Moment hierarchy for the spin-1/2 Heisenberg model on the Union Jack lattice, J = (1, −0.2)

Spins 1/2 sit on the infinite Union Jack lattice (the dual of the tiling 4.8²). Its 2D cell has two sites (A, B), and A(1,0) is A shifted by (1,0) cells. Each cell's six bonds form two symmetry classes:
class 1, J₁ = 1: A–A(1,0), A–A(0,1) (making a connected net)
class 2, J₂ = −0.2: A–B, A–B(1,0), A–B(0,−1), A–B(1,−1) (making a connected net)
H = Σ J Sᵢ·Sⱼ counts each bond once, with ħ = 1. Bound the ground-state energy per site, e.

Bounds and proved ranges are rounded outwards (lower ends down, upper ends up), and a tiny safety margin can shift even round values. Gaps and percentages come from the printed numbers.

Let c₁, c₂ be the means of ⟨S·S⟩ over each class. Then e = c₁ − 0.4 c₂. Squares give a first bound. Their four-spin terms cancel by S×S = iS, and an unbonded pair is given its extreme S·S.
Let S be A's spin, and L₁ the sum over A(1,0), A(−1,0), A(0,1), A(0,−1) and L₂ the sum over B, B(1,0), B(0,−1), B(1,−1). For U = −3S − 0.5 L₁ + iS×L₁ and V = 1.5 + S·L₁,
  0 ≤ U†·U + V² = 9 + 10S·L₁ + L₁².
On average S·L₁ = 4c₁ and L₁² ≤ 6, so 40c₁ ≥ −15.
Let S be B's spin, and L₂ the sum over A, A(−1,0), A(0,1), A(−1,1). For U = 0.6 S − 0.5 L₂ + iS×L₂ and V = −0.3 + S·L₂,
  0 ≤ U†·U + V² = 0.36 − 4.4 S·L₂ + L₂².
On average S·L₂ = 4c₂ and L₂² ≤ 4 + 8c₁, so 8c₁ − 17.6 c₂ ≥ −4.36.
Multiplying by 0.02045 and 1/44 and adding gives e ≥ −0.40585 + R, with the remainder R = 0.00019 c₁ (rounded away from zero). Since c₁ ≥ −3/4, R ≥ −0.00015. So e ≥ −0.4060.

Any state bounds e from above. These repeat a unit along the given cell vectors, perhaps with commuting or disjoint gates on top, so that interval arithmetic can evaluate them on the infinite lattice.
optimized unit | repeated by | e ≤
four unentangled spins | (1,1) (1,−1) | −0.255 + 10⁻⁶
four spins with 12 commuting gates exp(−iθSᶻSᶻ), one a bond, in local axes | (1,1) (1,−1) | −0.3242
one 16-site cluster | (2,2) (2,−2) | −0.3067
one 16-site cluster joined by two 4-site gates | (2,2) (2,−2) | −0.3342

The matrix ⟨P†Q⟩ over any list of operators is positive semidefinite in every state. A ground state averaged over symmetries keeps its energy, so entries can be equated under translations and 8 point operations, and many vanish or coincide by spin symmetries and time reversal. Optimizing over the remaining entries, or moments, is a semidefinite program, whose dual certificate is verified in interval arithmetic. Lists are centred on A and B, with 1 included, and reach is the sum of an operator's sites' distances from the centre, in bonds. For example, with A, A(1,0), B as sites 0 to 2, the matrix's real part, summed over components, includes
P \ Q | S₀ | S₁ | S₂ | iS₀×S₁ | iS₀×S₂
S₀ | 3/4 | c₁ | c₂ | −c₁ | −c₂
S₁ | c₁ | 3/4 | ⟨S₁·S₂⟩ | c₁ | 0
S₂ | c₂ | ⟨S₁·S₂⟩ | 3/4 | 0 | c₂
iS₀×S₁ | −c₁ | c₁ | 0 | 3/8 − (1/2)c₁ | (1/2)⟨S₁·S₂⟩
iS₀×S₂ | −c₂ | 0 | c₂ | (1/2)⟨S₁·S₂⟩ | 3/8 − (1/2)c₂

rung | operators added (how many at each centre) | moments | e ≥ | relative gap to −0.3342 | uncertified c₁, c₂ | seconds
1 | Sᵢ to reach 1 (9+5) | 7 | −0.7651 | 129% | −0.73, 0.08 | <0.1
2 | Sᵢ to reach 3 (49+45) | 41 | −0.7651 | 129% | −0.73, 0.08 | <0.1
3 | Sᵢ·Sⱼ on bonds to reach 5 (96+84) | 185 | −0.5010 | 50% | −0.49, 0.02 | 0.3
4 | Sᵢ×Sⱼ on bonds to reach 5 (96+84) | 470 | −0.3680 | 10% | −0.35, 0.05 | 1
5 | rank-2 SᵢSⱼ on bonds to reach 5 (96+84) | 470 | −0.3680 | 10% | −0.35, 0.05 | 2
6 | products of spins two steps apart to reach 2 (108+54) | 1205 | −0.3587 | 7.3% | −0.35, 0.03 | 5
7 | three-spin products to reach 2 (112+24) | 1353 | −0.3573 | 6.9% | −0.34, 0.03 | 5
8 | Sᵢ to reach 6 (169+165); Sᵢ·Sⱼ on bonds to reach 11 (408+396); Sᵢ×Sⱼ on bonds to reach 6 (120+112); rank-2 SᵢSⱼ on bonds to reach 10 (320+312); three-spin products to reach 3 (240+120) | 6460 | −0.3537 | 5.8% | −0.34, 0.03 | 200
Rank 2 is the symmetric traceless part of the tensor product, and pairs two steps apart get all three products. Three-spin products live on connected triples, as Sᵢ(Sⱼ·Sₖ) and Sᵢ·(Sⱼ×Sₖ). The levels of a four-arm star require 4c₁ ≥ −1.5, but rungs 1, 2 and 3 have −2.92, −2.92 and −1.96. Rung 4 has −1.40.

Starting from rung 7's −0.3573, each group of operators is either dropped or extended by one shell, and the extensions' gains were used to choose rung 8:
operators | e ≥ if dropped | next reach (how many) | moments | e ≥ if extended
Sᵢ | −0.3664 | 4 (81+77) | 1706 | −0.3564
Sᵢ·Sⱼ on bonds | −0.3574 | 6 (120+112) | 1458 | −0.3573
Sᵢ×Sⱼ on bonds | −0.3646 | 6 (120+112) | 1562 | −0.3573
rank-2 SᵢSⱼ on bonds | −0.3573 | 6 (120+112) | 1667 | −0.3573
products of spins two steps apart | −0.3598 | 3 (228+150) | 1930 | −0.3571
three-spin products | −0.3587 | 3 (240+120) | 1884 | −0.3555
Dropping Sᵢ costs most, 0.0091 or 39% of that rung's gap. Of the extensions that were run, that of three-spin products gains most, 0.0018 or 7.8% of that rung's gap. Adding Sᵢ·Sⱼ on bonds gained 0.2641 at first, but only 0.0001 of that is lost by dropping them now.

Rung 8 raises the −0.4060 worked out above to −0.3537, with a separate certificate that isn't printed. So −0.3537 ≤ e ≤ −0.3342, which is 0.0792 to 0.0987 below the unentangled state's −0.255. Diagonalizing 20 sites with periods (3,−1) (1,3) gives an uncertified −0.3677, which the lower bound rules out for the infinite lattice. Minimizing and maximizing a mean under rung 7 and e ≤ −0.3342 bounds it too.
symmetry-averaged mean | rung 8, uncertified | best trial state | proved range
c₁ | −0.341 | −0.326 | −0.351 to −0.302
c₂ | 0.031 | 0.021 | −0.030 to 0.081
S·S on A–A(1,1) (2 steps) | 0.207 | not run | 0.124 to 0.245
S·S on A–B(−1,0) (2 steps) | 0.009 | not run | −0.100 to 0.080
S·S on A–B(−1,1) (3 steps) | 0.023 | not run | −0.205 to 0.246
S·S on A–A(2,1) (3 steps) | −0.180 | not run | −0.278 to −0.018
S·S on A–A(2,2) (4 steps) | 0.171 | not run | not run

At other values of J₂, rung 7 and a state with commuting gates, its repeating unit and angles chosen afresh for each row, give these bounds, beside the rung's uncertified means:
J₂ | e ≥ | e ≤ | relative gap | c₁ | c₂ | S·S on A–A(1,1)
−0.8 | −0.4306 | −0.3837 | 12% | −0.30 | 0.08 | 0.21
−0.6 | −0.3995 | −0.3566 | 12% | −0.31 | 0.07 | 0.21
−0.4 | −0.3745 | −0.3367 | 11% | −0.33 | 0.05 | 0.21
0 | −0.3508 | −0.3197 | 9.7% | −0.35 | 0.00 | 0.21
0.2 | −0.3581 | −0.3249 | 10% | −0.34 | −0.04 | 0.21
0.6 | −0.4239 | −0.3748 | 13% | −0.27 | −0.13 | 0.20